The quadrupole moment Θ_zz of CuCO⁺ from density matrices under an energy cap

CuCO⁺ is linear, in the order Cu–C–O along z. It has Cu–C = 1.92 Å and C–O = 1.12 Å. Ĥ is the Coulomb Hamiltonian of 10 electrons (32 more are frozen) in 9 orbitals: 1δ⁴ 4π⁴ 11σ² of Hartree–Fock (RHF) in def2-TZVP, and the span of their 4 most occupied MP2 natural virtuals. Its rounded integrals define a finite-basis problem, not the continuum one. Energies are in mEh, with totals counted from E(RHF) = −1751.491 Eh. The Fock levels are 1δ −793 (100% on Cu), 4π −785 (94% on Cu), 11σ −743 (76% on Cu), 5π 1244 and 2δ 1501. Percentages are uncertified weights of orbitals on atoms and, below, of vectors in excitations i → a of the RHF determinant (only the largest are listed).

ψ is the lowest of 1368 ¹A₁ states (in C₂v), and A is the quadrupole moment Θ_zz, ½Σq(3z² − r²) over all charges q, about the centre of nuclear charge (in ea₀²). Operators are projected on these states. Enclose ⟨A⟩ in ψ by semidefinite programs over the 486 elements of the one- and two-electron density matrices, given the electron number N, the spin S and an upper bound U on the energy. Bounds are rounded outwards. Widths are taken from the printed bounds; other table entries, intermediate steps and diagnostics use unrounded values.

The one-electron matrix of A has the rounded eigenvalues −3.8 (×2), −2.58, −2.45 (×2), −2.33 (×2), −1.22 (×2), and the nuclei and frozen electrons add 30.92. Filling the unrounded ones from either end with 5 pairs gives A₋ = 0.7 ≤ A ≤ A₊ = 11.9. Shell by shell, RHF gives 30.917 (nuclei and frozen electrons) − 4×2.116 (1δ) − 4×3.397 (4π) − 2×2.582 (11σ) ≈ 3.70. Every state has ⟨O†O⟩ ≥ 0 for O ~ aa (D), a†a† (Q) and a†a (G), and ⟨O†O + OO†⟩ ≥ 0 for aaa (T1) and a†aa (T2). For O ~ a†a that keep its spin and spatial symmetry, the eigenstate ψ also obeys 6 Brillouin equations ⟨[Ĥ, O]⟩ = 0 (B) and, being the lowest, stability, ⟨[O†, [Ĥ, O]]⟩ ≥ 0 (St). So ⟨A⟩ lies between the extremes of A over all density matrices that pass these tests and have ⟨Ĥ⟩ ≤ U; no gap is needed. With U = −138.91, from full CI, verified dual solutions give these intervals, whose widths are in units of 0.0330, the distance from RHF's 3.7008 to the uncertified true 3.7338:
conditions | largest block | seconds | energy ≥ | ⟨A⟩ | width
D and occupations ≤ 2 | 15 | 0.33 | −3013 | [0.9, 10.1] | 280
DQ | 15 | 0.44 | −1215 | [2.2, 6.1] | 120
DQG | 21 | 1.1 | −141.3 | [3.61, 3.86] | 7.6
DQG + B | 21 | 1.1 | −141.3 | [3.718, 3.753] | 1.1
DQG + T1 + T2 | 183 | 53 | −139.11 | [3.700, 3.768] | 2.1
DQG + T1 + T2 + B | 183 | 52 | −139.11 | [3.7293, 3.7387] | 0.28

B removes 86% of the DQG width. It cannot raise the energy bound, since the relaxed set is closed under orbital rotations. T1 and T2 take the distance from that bound to U from 2.39 to 0.2, for which a square-root law predicts a width of 0.25×√(0.2/2.39) ≈ 0.072; it is 0.068. Keeping occupations between 0 and 2, DQG + B gives [3.711, 3.761] without D, [3.708, 3.766] without Q and [3.2, 5.4] without G.

On states of this N and S, with the squares O†O sorted by O's spin, the DQG certificates read, with rounded multipliers, A − 3.61 ⪰ 0.0247(U − Ĥ) + squares, whose mean in ψ includes 89% from singlet G and 4.8% from triplet G; and 3.86 − A ⪰ 0.0255(U − Ĥ) + squares, whose mean in ψ includes 90% from singlet G and 5.1% from triplet G. DQG's extreme one-electron density matrices (uncertified) differ most in:
element | of A | at the minimum | in ψ | at the maximum
4π–5π | 0.62 | −0.036 | −0.006 | 0.024
1δ–2δ | 0.44 | −0.017 | 0.007 | 0.031
2δ (one orbital) | −1.43 | 0.015 | 0.015 | 0.016
1δ (one orbital) | −2.12 | 1.985 | 1.985 | 1.984
The minimum has |⟨[Ĥ, O]⟩| = 97 for the rotation of 4π into 5π, and a violated doublet T2 condition, led by a†(11σ) a(1δ) a(1δ). The maximum has |⟨[Ĥ, O]⟩| = 97 for the rotation of 4π into 5π, and a violated doublet T2 condition, led by a†(11σ) a(1δ) a(1δ).

Looser caps give these intervals, beside the extremes over genuine states under the same cap:
cap U | all ¹A₁ states (uncertified) | DQG | DQG + B | DQG + B + St
none | – | [0.7, 11.9] | [0.7, 11.6] | [1.0, 11.6]
0 (RHF) | [2.9, 4.7] | [2.8, 4.8] | [3.60, 3.97] | [3.60, 3.97]
−132.1 (CISD) | [3.54, 3.94] | [3.50, 3.98] | [3.704, 3.773] | [3.704, 3.773]
−138.91 (full CI) | [3.726, 3.741] | [3.61, 3.86] | [3.718, 3.753] | [3.718, 3.753]

Under the RHF and CISD caps, DQG + B gives a narrower interval than perfect knowledge of which density matrices belong to states would. The RHF value, 3.70085, is first excluded by DQG + B, and DQG + T1 + T2 + B proves that correlation in this space raises ⟨A⟩ by 0.0284 to 0.0379 ea₀².